Thermal correlation of the spin-½ XXZ model on the simple cubic lattice at T = 25

The infinite simple cubic lattice has a site at each integer (x,y,z). Bonds join sites that differ by (1,0,0), (0,1,0) or (0,0,1). Each site has Pauli matrices X, Y, Z, and H is the sum of −XᵢXⱼ − YᵢYⱼ + 2 ZᵢZⱼ over bonds. Bound ⟨Z₁Z₂⟩, where spin 1 is on the site at (0,0,0) and spin 2 is on the site at (1,0,0), in any equilibrium state at temperature T = 25 that has all of H's symmetries.

Bounds are rounded outwards (lower ones down, upper ones up), unless marked "about". Gaps come from the printed numbers.

In equilibrium no local operator a can lower the free energy, which gives the energy–entropy balance ⟨a†[H,a]⟩/T ≥ ⟨a†a⟩ ln(⟨a†a⟩/⟨aa†⟩). The right side is convex, and so at least its tangent (1 + t)⟨a†a⟩ − c⟨aa†⟩ whenever c ≥ eᵗ.

Number the nearby sites 3 = (−1,0,0), 4 = (0,1,0), 5 = (0,−1,0), 6 = (0,0,1), 7 = (0,0,−1), 8 = (2,0,0), 9 = (1,1,0), 10 = (1,−1,0), 11 = (1,0,1), 12 = (1,0,−1). Then [H, X₁] = 2iZ₁Y₂ + 2iZ₁Y₃ + 4iY₁Z₂ + 4iY₁Z₃ + 2iZ₁Y₄ + 2iZ₁Y₅ + 4iY₁Z₄ + 4iY₁Z₅ + 2iZ₁Y₆ + 2iZ₁Y₇ + 4iY₁Z₆ + 4iY₁Z₇ and [H, Z₁] = 2iY₁X₂ + 2iY₁X₃ − 2iX₁Y₂ − 2iX₁Y₃ + 2iY₁X₄ + 2iY₁X₅ − 2iX₁Y₄ − 2iX₁Y₅ + 2iY₁X₆ + 2iY₁X₇ − 2iX₁Y₆ − 2iX₁Y₇, and so on. Symmetry, with complex conjugation, reduces the averages needed below to m₁ = ⟨Z₁Z₂⟩, m₂ = ⟨X₁X₂⟩, m₃ = ⟨Z₂Z₃⟩, m₄ = ⟨Z₂Z₄⟩, m₅ = ⟨X₂X₃⟩ and m₆ = ⟨X₂X₄⟩. Each inequality is scaled to whole numbers.

For a lower bound:
a = X₁X₂ − Y₁Y₂ has ⟨a†a⟩ = 2 + 2m₁, ⟨aa†⟩ = 2 + 2m₁ and ⟨a†[H,a]⟩ = −80m₁ + 40m₂ − 16m₃ − 64m₄, and with t = 0, c = 1 gives −10m₁ + 5m₂ − 2m₃ − 8m₄ ≥ 0.
a = X₂ − X₁ − iY₁Z₂ + iZ₁Y₂ has ⟨a†a⟩ = 4 − 4m₁ − 8m₂, ⟨aa†⟩ = 4 + 4m₁ and ⟨a†[H,a]⟩ = 8 − 88m₁ + 64m₂ + 16m₃ + 64m₄ − 16m₅ − 64m₆, and with t = 1/2, c = 5/3 gives 37 + 343m₁ + 546m₂ + 24m₃ + 96m₄ − 24m₅ − 96m₆ ≥ 0.
a = X₂ + X₁ + iY₁Z₂ + iZ₁Y₂ has ⟨a†a⟩ = 4 − 4m₁ + 8m₂, ⟨aa†⟩ = 4 + 4m₁ and ⟨a†[H,a]⟩ = 24 − 104m₁ + 128m₂ + 16m₃ + 64m₄ + 16m₅ + 64m₆, and with t = 1, c = 11/4 gives 99 + 371m₁ − 272m₂ + 16m₃ + 64m₄ + 16m₅ + 64m₆ ≥ 0.
The positive operator (1 − X₂X₄)(1 − Y₂Y₄) gives 1 − m₄ − 2m₆ ≥ 0.
Added with weights 54, 2, 5, 63, these make 632 + 2001m₁ + 2m₂ + 20m₃ + 17m₄ + 32m₅ + 2m₆ ≥ 0. As no m exceeds 1 in size, m₁ ≥ −235/667, about −0.352.

For an upper bound:
a = X₁X₂ + Y₁Y₂ has ⟨a†a⟩ = 2 − 2m₁, ⟨aa†⟩ = 2 − 2m₁ and ⟨a†[H,a]⟩ = −80m₁ + 40m₂ + 16m₃ + 64m₄, and with t = 0, c = 1 gives −10m₁ + 5m₂ + 2m₃ + 8m₄ ≥ 0.
a = X₂ − X₁ + iY₁Z₂ − iZ₁Y₂ has ⟨a†a⟩ = 4 + 4m₁, ⟨aa†⟩ = 4 − 4m₁ − 8m₂ and ⟨a†[H,a]⟩ = −8 − 88m₁ + 80m₂ − 16m₃ − 64m₄, and with t = 0, c = 1 gives −1 − 36m₁ − 15m₂ − 2m₃ − 8m₄ ≥ 0.
a = X₂ + X₁ − iY₁Z₂ − iZ₁Y₂ has ⟨a†a⟩ = 4 + 4m₁, ⟨aa†⟩ = 4 − 4m₁ + 8m₂ and ⟨a†[H,a]⟩ = −24 − 104m₁ + 80m₂ − 16m₃ − 64m₄, and with t = −1/8, c = 23/26 gives −599 − 7279m₁ + 6680m₂ − 416m₃ − 1664m₄ ≥ 0.
Added with weights 920, 725, 1, these make −1324 − 42579m₁ + 405m₂ − 26m₃ − 104m₄ ≥ 0. As no m exceeds 1 in size, m₁ ≤ −263/14193, about −0.019.

Imposing this for every a on k connected sites, at 12 equally spaced t up to ±0.55, with stationarity and positive density matrices on k + 1 sites, is a semidefinite program. Gaps are relative to the size of a 14-site cluster's uncertified −0.083.
k | shapes of k sites | unknown averages | m₁ ≥ | m₁ ≤ | gap | time
1 | 1 | 2 | −1.000 | 0.202 | 1448% | 0.09 s
2 | 1 | 6 | −0.328 | −0.031 | 358% | 0.1 s
3 | 2 | 69 | −0.194 | −0.044 | 181% | 2 s

At k = 3, the range is [−1.000, 1.000] without the balance inequalities, [−0.990, −0.044] with only the negative t, [−0.195, −0.042] with only the positive t, and [−0.204, −0.043] with four t up to ±0.45. Leaving out stationarity gives [−0.196, −0.044]. At other temperatures, with the t spaced to suit, it is [−0.025, −0.017] at T = 100, [−0.060, −0.030] at T = 50, [−0.840, −0.043] at T = 25/2 and [−0.992, −0.014] at T = 25/4.